12 + 6 unequal charges on the sphere S² with the Riesz repulsion 1/r²

18 classical particles lie on the unit sphere in ℝ³: 12 of kind A with charge q = 1 and 6 of kind B with charge q = 3. A pair at chord distance r has the energy qq′ times 1/r². Enclose the lowest total energy E₀.

Bounds are rounded outwards (lower ones down, upper ones up). Unless stated otherwise, gaps come from the printed bounds.

With t = x·y = 1 − r²/2, two unit charges have f(t) = 1/(2 − 2t). The zonal polynomials of S² are P₁ = t, P₂ = (3t² − 1)/2, P₃ = (5t³ − 3t)/2, P₄ = (35t⁴ − 30t² + 3)/8, … By the addition theorem, Σ_ij z_i z_j P_k(t_ij) ≥ 0 for any weights z.

First take z = q. Then any h = Σ c_k P_k ≤ f with c₁, c₂, … ≥ 0 gives E₀ ≥ [900c₀ − 66h(1)]/2, as Σq = 30 and Σq² = 66. That is the Delsarte–Yudin problem for M = 150/11 ≈ 13.636 equal particles. If their low multipoles vanished, a particle's partners would have Σ t^j = M⟨t^j⟩ − 1, with the uniform average ⟨t^j⟩, that is −1, 3.5455, −1, 1.7273, −1, 0.9481, … The best h of degree m touches f at the nodes t of their Gauss or Radau rule, with weights w, and proves 33 Σ w f. The table uses the unrounded t and w.
m | t (w) | f(t) | lower bound
1 | −0.079 (12.64) | 0.4633 | 193.2
2 | −1 (3.09), 7/32 (9.55) | 0.2500, 0.6400 | 227.1
3 | −0.628 (6.02), 0.421 (6.62) | 0.3071, 0.8629 | 249.3
4 | −1 (1.25), −0.406 (5.96), 0.492 (5.43) | 0.2500, 0.3555, 0.9845 | 256.5
5 | −0.868 (2.36), −0.291 (5.24), 0.512 (5.03) | 0.2676, 0.3873, 1.025 | 258.0

A single h touches f at the same t for all pairs, whatever their charges. Instead give pairs of the kinds a and b their own h_ab = c_ab + Σ G_k[a, b] P_k ≤ f. If the matrices G_k are positive semidefinite, each multipole term T_k = ½ Σ_ij q_i q_j G_k[a_i, a_j] P_k(t_ij) is nonnegative, and E is a constant plus Σ_pairs qq′(f − h_ab) + Σ T_k. A certificate of degree 4, checked in interval arithmetic, is
h_AA = 0.83103 + 1.1985 P₁ + 0.9877 P₂ + 0.6598 P₃ + 0.2895 P₄
h_AB = 0.79277 + 1.008 P₁ + 0.7265 P₂ + 0.3881 P₃ + 0.1267 P₄
h_BB = 0.73893 + 0.8478 P₁ + 0.5344 P₂ + 0.2311 P₃ + 0.0555 P₄
The G_k pass an exact positivity test, with determinants 2.4×10⁻⁵, 2.5×10⁻⁵, 0.0019, 1.4×10⁻⁵. The constant is qq′c_ab for each pair, less ½q² Σ_k G_k[a, a] for each particle:
E₀ ≥ 66 × 0.83103 + 216 × 0.79277 + 135 × 0.73893 − 6 × 3.1355 − 27 × 1.6688 = 261.97125.

Semidefinite programs give the best certificates. The middle columns are the dual optimum's nearest shell with at least 0.05 partners, as t (partners), and are uncertified.
degree | A around A | A around B | B around B | lower bound | seconds
1 | 0.003 (11) | −0.066 (12) | −0.14 (5) | 193.6 | 0.05
2 | 0.333 (7.5) | 0.237 (9.7) | 0.127 (3.55) | 228.3 | 0.07
4 | 0.662 (4.49) | 0.518 (4.94) | 0.334 (2.56) | 261.98 | 0.1
5 | 0.723 (3.17) | 0.553 (4.82) | 0.325 (2.35) | 266.35 | 0.1
7 | 0.73 (2.24) | 0.578 (5.29) | 0.354 (1.38) | 267.817 | 0.2
12 | 0.724 (2.15) | 0.585 (5.32) | 0.379 (1.06) | 268.067 | 0.5
20 | 0.723 (2.16) | 0.585 (5.31) | 0.379 (1.07) | 268.070 | 0.8

The best of 800 numerical descents (point group D3h) has its nearest pairs in these ranges (up to four in a row).
pairs | t (partners) | energy of all such pairs
A around A | 0.73 to 0.72 (3), 0.24 (0.5), 0.13 (2), −0.29 (1) | 52.273
A around B | 0.59 to 0.58 (4), 0.01 (2), −0.09 (2), −0.3 (1) | 144.982
B around B | 0.4 (2), −0.2 (1), −0.8 (2) | 71.124
So 268.070 ≤ E₀ ≤ 268.379. Relative to the upper bound, the gap is 3.9% with a single h of degree 5, and with matrices 28% at degree 1, 15% at 2, 2.4% at 4, 0.76% at 5, 0.21% at 7, 0.12% at 12 and 0.12% at 20.

From unrounded values, the last gap comes from T₂ (72%), f − h on AB pairs (6%), f − h on BB pairs (5%), T₈ (5%) and other terms, each no larger (12% in all). In the degree-20 certificate, the top eigenvectors of G₁, G₂, …, times the charges, weight a B 2.37, 2.01, 1.6, 1.11, 0.55, −0.15, −1.03 times as much as an A, against the charge ratio 3.